Boundary terms in a cluster bound for the Hubbard model on a two-dimensional net with four-rings, hexagons and five sites per cell at n = 1

Spin-½ electrons move on an infinite two-dimensional lattice with sites A, B, C, D and E in each cell. Each cell's bonds, with the far end's cell offset in brackets, are of four types:
  α: A–D, A–D(1,0)
  β: B–C, C–E
  γ: B–D, D–E
  δ: A–E(0,1), A–B(1,1)
Coordination numbers are 4 for A and D, 3 for B and E, and 2 for C.

  H = −Σ_bonds t T_ij + Σ_sites (U/2) q_i²,

with T_ij = Σ_σ (c†_iσ c_jσ + h.c.) and q_i = n_i − 1. Here t = 1 and U = 5. There is n = 1 electron per site, and e is the ground-state energy per site.

Take the cluster A00 A01 B01 C01 D01 E01, with sites numbered 1 to 6 in that order. Sites are named by position, so B10 is site B of cell (1,0). Which equalities between the means of equivalent operators raise its lower bound on e most, starting from equal weights?

Bounds are rounded outwards (lower ones down, upper ones up). Gaps and percentages come from the printed numbers.

Averaging a ground state over the lattice's symmetries keeps its energy and gives equivalent terms equal means. The equivalent sites are B ~ E. So if a cluster operator h has the same total coefficient, for each type of term, as one cell of H, then 5e = ⟨h⟩, which is at least the lowest level λ of h over all sectors of particle number and Sᶻ. Particle–hole symmetry makes a chemical potential unnecessary. A cluster's means refer to the lowest state of h, or to a mixture if there are several. The cluster has the bonds α 25, β 34 46, γ 35 56, δ 16. Equal weights give
  h = −2(T_16 + T_25) − (T_34 + T_35 + T_46 + T_56) + 1.25(q_1² + q_2²) + 2.5(q_3² + q_4² + q_5² + q_6²),
and e ≥ −1.2728. The largest sector has 400 states. Some of the means that should agree are (uncertified)
  q_3² 0.143, q_6² 0.310;
  T_34 1.203, T_46 0.408;
  T_35 0.408, T_56 0.352.

Upper bounds come from trial states. Uncorrelated sites, filled at random so as to minimize just the on-site terms, have energy 0. A Hartree–Fock state in a doubled cell (local spins up to 0.43, hardly any net spin) gives e ≤ −0.5776. Separate strips holding 11/12 of the bonds, in matrix-product states of bond dimension 120, give e ≤ −0.6057. A gap is the distance from a lower bound to −0.6057, relative to the energy 0.6057 gained over the uncorrelated sites.

If operators F and G are equivalent in the lattice, a multiple of F − G may be added to h, and the best one forces ⟨F⟩ = ⟨G⟩. We write S_i for the spin at i, Y_ij = Σ_σ (c†_iσ c_jσ + h.c.)(n_i,−σ − n_j,−σ)² and R_kij = c†_k↑ c†_k↓ (c_i↓ c_j↑ + c_j↓ c_i↑) + h.c. For the five types of operator whose means disagree most, among simple ones on up to three orbitals, imposing just the most violated relation gives
  Y_34 − Y_46, with mean 0.877: e ≥ −1.2229;
  T_34 − T_46, with mean 0.795: e ≥ −1.2334;
  S_4·S_6 − S_3·S_4, with mean 0.550: e ≥ −1.1980;
  q_6² T_34 − q_3² T_46, with mean 0.309: e ≥ −1.2212;
  q_5² T_34 − q_5² T_46, with mean 0.247: e ≥ −1.2501.
Each step below makes such trials and keeps the best, reoptimizing all coefficients. An arrow is a translation, and ~ another symmetry.
step | F | G | their sites | ⟨F⟩, ⟨G⟩ before | both after | lower bound | its rise as a share of the starting gap
1 | S_4·S_6 | S_3·S_4 | C01 E01 ~ B01 C01 | −0.051, −0.601 | −0.176 | −1.1980 | 11%
2 | q_6² | q_3² | E01 ~ B01 | 0.301, 0.106 | 0.230 | −1.1636 | 5.2%
3 | Y_34 | Y_46 | B01 C01 ~ C01 E01 | 0.942, 0.486 | 0.688 | −1.1403 | 3.5%
4 | T_35 | T_56 | B01 D01 ~ D01 E01 | 0.792, 0.297 | 0.441 | −1.1188 | 3.2%
5 | q_2² | q_1² | A01 → A00 | 0.305, 0.228 | 0.276 | −1.1143 | 0.7%
6 | R_345 | R_645 | B01 C01 D01 ~ E01 C01 D01 | 0.103, 0.078 | 0.084 | −1.1132 | 0.2%
7 | q_6 T_45 | q_3 T_45 | E01 C01 D01 ~ B01 C01 D01 | −0.078, −0.094 | −0.083 | −1.1129 | 0.04%
8 | q_4² T_56 | q_4² T_35 | C01 D01 E01 ~ C01 B01 D01 | 0.074, 0.061 | 0.067 | −1.1126 | 0.04%
9 | q_6² T_34 | q_3² T_46 | E01 B01 C01 ~ B01 C01 E01 | 0.242, 0.234 | 0.238 | −1.1126 | 0%

Steps 1, 3, 6, 7, 8 and 9 bring in operators that h did not contain. Rounded to three decimals, the final certificate adds to h
  0.504(S_4·S_6 − S_3·S_4) + 2.239(q_6² − q_3²) + 0.449(Y_34 − Y_46) + 0.328(T_35 − T_56) + 0.577(q_2² − q_1²) + 0.393(R_345 − R_645) + 0.196(q_6 T_45 − q_3 T_45) + 0.193(q_4² T_56 − q_4² T_35) + 0.06(q_6² T_34 − q_3² T_46).
With 0, 1, 2, … electrons the lowest levels are about 12.50, 6.23, 1.44, −1.98, −4.47, −5.562, −5.563, −5.562, −4.47, −1.98, 1.44, 6.23, 12.50. The proved minimum gives e ≥ −5.5626/5 ≥ −1.1126.

Optimizing the weights of H's terms imposes 4 relations and gives −1.1285. Whole families, with P_ij = c†_i↑ c†_i↓ c_j↓ c_j↑ + h.c., X_ij = Σ_σ (c†_iσ c_jσ + h.c.)(n_i,−σ − ½) and S_ij = ½ c†_i σ c_j + h.c. (σ being the Pauli matrices), add to that:
family | more relations | lower bound | share of that gap closed
+ S_i·S_j | 2 | −1.1162 | 2.4%
+ q_k² S_i·S_j | 5 | −1.1176 | 2.1%
+ Y_ij | 2 | −1.1256 | 0.6%
+ P_ij | 2 | −1.1257 | 0.5%
+ S_k·S_ij | 1 | −1.1261 | 0.5%
+ q_i q_j | 2 | −1.1264 | 0.4%
+ X_ij | 1 | −1.1268 | 0.3%
+ R_kij | 1 | −1.1277 | 0.2%
+ q_k T_ij | 1 | −1.1281 | 0.1%
+ q_k² T_ij | 4 | −1.1281 | 0.1%
+ q_i² q_j² | 2 | −1.1282 | 0.1%
+ the families on up to two orbitals together | 11 | −1.1138 | 2.8%
+ the families on up to three orbitals together | 23 | −1.1122 | 3.1%
The first eight families' largest mismatches at the optimized weights are S_4·S_6 −0.202 against S_3·S_4 −0.426; q_5² S_4·S_6 −0.054 against q_5² S_3·S_4 −0.119; Y_34 0.666 against Y_46 0.607; P_46 0.062 against P_34 0.046; S_3·S_45 −0.028 against S_6·S_45 −0.093; q_3 q_4 −0.046 against q_4 q_6 −0.062; X_63 0.008 against X_36 −0.034; R_345 0.094 against R_645 0.074.
The last row took 1 s from a warm start, and the nine chosen relations reach 99.8% of its gain over their starting point.

The gap 0.5065 of the best bound splits among the terms of H by the difference of their uncertified means:
term | coefficient per site | mean in the bound | in the best trial state | part of the gap
q_i² on A | 0.5 | 0.2743 | 0.2057 | −0.0343
q_i² on B and E | 1 | 0.2580 | 0.1669 | −0.0911
q_i² on C | 0.5 | 0.1719 | 0.1332 | −0.0194
q_i² on D | 0.5 | 0.2946 | 0.1950 | −0.0498
T_ij on α bonds | −0.4 | 1.6784 | 0.5939 | 0.4338
T_ij on β bonds | −0.4 | 0.8641 | 0.7683 | 0.0383
T_ij on γ bonds | −0.4 | 0.4376 | 0.6114 | −0.0695
T_ij on δ bonds | −0.4 | 1.3713 | 0.6253 | 0.2984
These approximate parts add up to 0.5064.

Result: −1.1122 ≤ e ≤ −0.6057, a gap of 84%. The lower bound comes from adding the families on up to three orbitals together, by a separate certificate that is not shown. The best mean-field energy found, −0.5776, is too high by 0.0281 to 0.5346.